Ground-state bootstrap of three planar rotors with nematic coupling

The angles φⱼ have period 2π, and nⱼ = −i ∂/∂φⱼ has no cut-off. H = 2n₁² + n₂² + n₃² + V, with
  V = 2 cos 2φ₁ − 4 cos 2φ₃ − 2 cos(2φ₁ − 2φ₃) − 2 cos(2φ₁ − 2φ₂) − 2 cos(2φ₂ − 2φ₃).
Bound the ground energy E₀ on both sides.

Bounds are rounded outwards (lower ones down, upper ones up). Gaps and growth factors come from the printed numbers.

The ground state is invariant under φ₃ → φ₃ + π, φ₂ → φ₂ + π, φ₁ → φ₁ + π and (φ₁, φ₂, φ₃) → (−φ₁, −φ₂, −φ₃). For an angle θ, write i[H, θ] = 2κm with [θ, m] = i, and V′ = i[m, V]. The stationarity of m sin tθ is the recursion 2κt⟨m cos tθ m⟩ = ⟨V′ sin tθ⟩ − ½κt³⟨cos tθ⟩. For instance, at t = 1:
  θ = 2φ₁: κ = 8, m = 0.5n₁, V′ = −2 sin 2φ₁ + 2 sin(2φ₁ − 2φ₃) + 2 sin(2φ₁ − 2φ₂)
    ⟨m cos θ m⟩ = (−1 − 4⟨cos 2φ₁⟩ + ⟨cos 2φ₂⟩ + ⟨cos 2φ₃⟩ + ⟨cos 4φ₁⟩ − ⟨cos(4φ₁ − 2φ₃)⟩ − ⟨cos(4φ₁ − 2φ₂)⟩)/16
  θ = 2φ₁ − 2φ₃: κ = 12, m = (2n₁ − n₃)/6, V′ = (−4 sin 2φ₁ − 4 sin 2φ₃ + 6 sin(2φ₁ − 2φ₃) + 4 sin(2φ₁ − 2φ₂) + 2 sin(2φ₂ − 2φ₃))/3
    ⟨m cos θ m⟩ = (3 + 2⟨cos 2φ₁⟩ − 2⟨cos 2φ₃⟩ − 18⟨cos(2φ₁ − 2φ₃)⟩ + ⟨cos(2φ₁ − 2φ₂)⟩ + 2⟨cos(2φ₂ − 2φ₃)⟩ + 2⟨cos(4φ₁ − 2φ₃)⟩ − 2⟨cos(2φ₁ − 4φ₃)⟩ − 3⟨cos(4φ₁ − 4φ₃)⟩ − 2⟨cos(4φ₁ − 2φ₂ − 2φ₃)⟩ − ⟨cos(2φ₁ + 2φ₂ − 4φ₃)⟩)/72

For a real periodic F, H is the local energy ε = (H exp F)/exp F plus a positive form in the operators ∂ⱼ − ∂ⱼF. Take
  F = −0.18 cos 2φ₁ + 0.48 cos 2φ₃ + 0.14 cos(2φ₁ − 2φ₃) + 0.17 cos(2φ₁ − 2φ₂) + 0.19 cos(2φ₂ − 2φ₃)
  ∂₁F = 0.36 sin 2φ₁ − 0.28 sin(2φ₁ − 2φ₃) − 0.34 sin(2φ₁ − 2φ₂)
  ∂₂F = 0.34 sin(2φ₁ − 2φ₂) − 0.38 sin(2φ₂ − 2φ₃)
  ∂₃F = −0.96 sin 2φ₃ + 0.28 sin(2φ₁ − 2φ₃) + 0.38 sin(2φ₂ − 2φ₃)
  ε = −1.0258 + 0.2912 cos 2φ₁ − 0.12 cos 2φ₂ − 1.8784 cos 2φ₃ + 0.1296 cos 4φ₁ − 0.4492 cos(2φ₁ − 2φ₃) − 0.0664 cos(2φ₁ − 2φ₂) − 0.6704 cos(2φ₂ − 2φ₃) + 0.4608 cos 4φ₃ − 0.2016 cos(4φ₁ − 2φ₃) − 0.2448 cos(4φ₁ − 2φ₂) + 0.2688 cos(2φ₁ − 4φ₃) + 0.3648 cos(2φ₂ − 4φ₃) + 0.1176 cos(4φ₁ − 4φ₃) + 0.1904 cos(4φ₁ − 2φ₂ − 2φ₃) + 0.1734 cos(4φ₁ − 4φ₂) + 0.1064 cos(2φ₁ + 2φ₂ − 4φ₃) + 0.1292 cos(2φ₁ − 4φ₂ + 2φ₃) + 0.1444 cos(4φ₂ − 4φ₃)
A sum of squares proves ε ≥ −3.2, so E₀ ≥ −3.2.

At level L, an operator O combines products of up to L of V's exponentials, and of up to L − 1 with one nⱼ. Every state has ⟨O†O⟩ ≥ 0, and the ground state is stationary and has ⟨O†[H, O]⟩ ≥ 0 too. The least and greatest ⟨H⟩ that they allow bound E₀, by exactly checked semidefinite duals. The gap is from the lower bound to the best trial energy, relative to the energy gained from V, −E₀ ≈ 2.11.

L | operators | lower, from ⟨O†O⟩ alone | lower | upper | gap | seconds
1 | 14 | −2.91 | −2.48 | none | 0.18 | 0.2
2 | 78 | −2.159 | −2.1138 | 4.00 | 0.0032 | 14

Trial states give E₀ ≤ −1.70 (a product state) and E₀ ≤ −2.1070 (all |nⱼ| ≤ 9). With constraints left out at level 2:

restriction | lower | distance from the best trial energy grows by
no exponential multiplies an nⱼ | −2.187 | ×12
no product of two exponentials | −2.187 | ×12
no new operator uses 2φ₁ | −2.124 | ×2.5

The constraints bound other means too. The last two columns are uncertified.

mean of | certified at level 2, with ⟨H⟩ ≤ the trial energy | an optimum of ⟨O†O⟩ ≥ 0 at level 1 | product state
cos(2φ₁ − 2φ₂) | [0.160, 0.178] | 0.27 | −0.0050
cos(2φ₁ − 2φ₃) | [0.086, 0.105] | 0.19 | −0.011
cos(2φ₂ − 2φ₃) | [0.267, 0.316] | 0.43 | 0.19
cos 2φ₁ | [−0.048, −0.021] | 0.00065 | −0.017

Second-order perturbation theory gives −2.833, which is provably too low.